Bosons with pair hopping on the cross-linked ladder at filling 1

Each site of the infinite cross-linked ladder (two legs, with both diagonals in every square) holds any number of bosons, n = b†b. A site has 2 leg bonds, 1 rung bond and 2 diagonal bonds.
H = −Σ_leg K_ij − ½ Σ_rung K_ij − 2 Σ_diagonal K_ij + Σ u_i, with K_ij = b_i†b_j + (2/3)b_i†²b_j² + h.c. and u = 15n(n − 1).
Bound e, the lowest energy per site at mean density ⟨n⟩ = 1.

Bounds and percentage ranges are rounded outwards (lower ends down, upper ends up). Gaps and other percentages come from the printed numbers.

Anderson's bound writes H as a sum of overlapping cluster Hamiltonians h, each at least its lowest level. A chemical potential handles the density: replacing u by v = u − 0.4n shifts e by −0.4. Each h conserves N = Σ n, so small N can be diagonalized (levels at or near the minimum are rounded down, to certified floors). For the tail of large N, h is bounded by a sum of one-site floors, since K_ij ≤ κ_i + κ_j with κ = (1/3)n + (2/3)n².
A leg bond has h = −K₁₂ + (2/13)(v₁ + v₂). On |1, 1⟩, |2, 0⟩ (symmetrized) it is [−8/65, −2; −2, 616/195]. For N = 0…2 the lowest levels are 0, −1.062, −1.0692. For whole n the floor is (64/39)n² − (527/195)n ≥ 2n − 199/65 on each end, so h ≥ 2N − 398/65, which is at least −0.1231 from N = 3 on.
A rung bond has 1/2 times the h of a leg bond.
A diagonal bond has 2 times the h of a leg bond.
So e ≥ 0.4 − 1.0692 + 1/2 × (−0.5346) − 2.1384 ≥ −3.075.

Trial states bound e from above. The best Gutzwiller product of one-site states that was found has probabilities P(0), P(1), … ≈ 0.105, 0.797, 0.092, 0.006, <0.001, … with |⟨b⟩| = 0.71. From its unrounded amplitudes, on-site energy 3.336 and hopping −3.773 give e ≤ −0.437. Products of clusters of 2 sites, holding 1/2 of the diagonal bonds, give −0.581. A pair gas starts from n = 1 everywhere, with energy 0. Exciting a bond to (|2, 0⟩ + |0, 2⟩)/√2 costs Δ = 30, with matrix element τ = 2, 1 and 4 on leg, rung and diagonal bonds. Let ψ be the square root of a distribution that excites disjoint bonds with weight y² each, y = 0.062, 0.031 and 0.12. As ψ ≥ 0 and no off-diagonal element of H is positive, other hops can be dropped, and a bond that is excited with probability w adds at most w(Δ − 2τ/y). The monomer–dimer recursion gives w ≥ 0.003590, 0.0008950 and 0.01358. With 1, 1/2 and 1 bonds per site that adds at most −0.637, so e ≤ −0.637. Matrix-product states of bond dimension 2, 4, 8 and 12 give −0.713, −0.915, −1.043 and −1.062.

In the table, a cluster's bonds first have equal weights within a class, each with its share of its ends. Then each u, n and bond gets its own weight. The chemical potential is optimized for every entry. Sectors up to the listed N (lower for a row's smaller clusters) are certified one by one, on symmetric states, which hold the lowest level by Perron–Frobenius. A star is all the bonds at one site. A double star is a bond and every bond that touches it. A star's rim is the bonds among its tips. 'With all neighbours' adds every adjacent site, and all bonds among them. A 4-clique is four mutually bonded sites, and also counts as two triangles on one bond. An asterisk means that the tail's floor is reached, so a higher N could do better. Gaps from the reweighted bounds to −1.062 are relative to T = 3.11, the size of the hopping energy in the matrix-product state.
clusters | sites | N ≤ | states in the largest sector | e ≥ (equal) | e ≥ (reweighted) | gap | seconds
bonds | 2, 2, 2 | 24 | 13 | −3.075 | −3.075 | 65% | 0.2
triangles | 3 | 12 | 91 | −2.321 | −2.229* | 38% | 0.4
4-cliques | 4 | 8 | 45 | −1.949 | −1.949 | 29% | 0.04
two triangles on one bond | 4, 4, 4 | 8 | 95 | −1.932 | −1.880 | 26% | 0.6
stars | 6 | 23 | 29484 | −1.548 | −1.447 | 12% | 24
stars with their rims | 6 | 13 | 2184 | −1.493 | −1.441 | 12% | 2
double stars | 8, 6, 8 | 14 | 58200 | −1.490* | −1.362* | 9.6% | 61
triangles with all neighbours | 8 | 17 | 86526 | −1.349 | −1.268 | 6.6% | 72
bonds with all neighbours | 8, 6 | 17 | 86526 | −1.407 | −1.269 | 6.7% | 75

Once averaged over the lattice's symmetries, a state has the same ⟨n⟩, ⟨u⟩ and ⟨K⟩ throughout each class, and reweighting exploits that. The optimum of the equally weighted triangles with all neighbours has these uncertified averages:
part | averages | its best share of the class's u or K
α: 4 sites of degree 5 | ⟨n⟩ = 1.00, ⟨u⟩ = 2.65 | 0.85
β: 4 sites of degree 3 | ⟨n⟩ = 1.00, ⟨u⟩ = 2.22 | 0.15
2 rung bonds α–α | ⟨K⟩ = 1.07 | 1.00
2 diagonal bonds α–α | ⟨K⟩ = 1.18 | 0.49
4 leg bonds α–β | ⟨K⟩ = 1.10 | 0.46
2 leg bonds α–α | ⟨K⟩ = 1.03 | 0.54
4 diagonal bonds α–β | ⟨K⟩ = 1.29 | 0.51
2 rung bonds β–β | ⟨K⟩ = 1.07 | <0.01
After reweighting, ⟨u⟩ = 2.63 on sites, ⟨K⟩ = 1.08 to 1.21 on rung bonds, ⟨K⟩ = 1.26 on diagonal bonds and ⟨K⟩ = 1.11 on leg bonds. Leaving the weights of n, of u or of the bonds unoptimized gives −1.312, −1.342 or −1.337. With all weights free, also making equivalent sites agree on every P(n) up to n = 4 gives −1.267. At the reweighted optimum (−1.268) the 8-site cluster has N = 8, and P(n) ≈ 0.084, 0.836, 0.076, 0.004, <0.001, … on a site of degree 5, against 0.065, 0.872, 0.060, 0.003, <0.001, … in the matrix-product state. Thus −1.267 ≤ e ≤ −1.062, and the Gutzwiller bound is too high by 20% to 27% of T.

With the hopping scaled by s, using reweighted stars with their rims:
s | e ≥ | Gutzwiller e ≤ | its largest |⟨b⟩|
1/4 | −0.049 | 0.000 | 0
1/2 | −0.233 | 0.000 | 0
3/4 | −0.643 | 0.000 | 0
5/4 | −2.731 | −1.708 | 0.87
As e is concave in s, the true hopping energy at s = 1 is at least (−2.731 + 1.062)/0.25 = −6.676 and at most (−1.062 + 0.643)/0.25 = −1.676.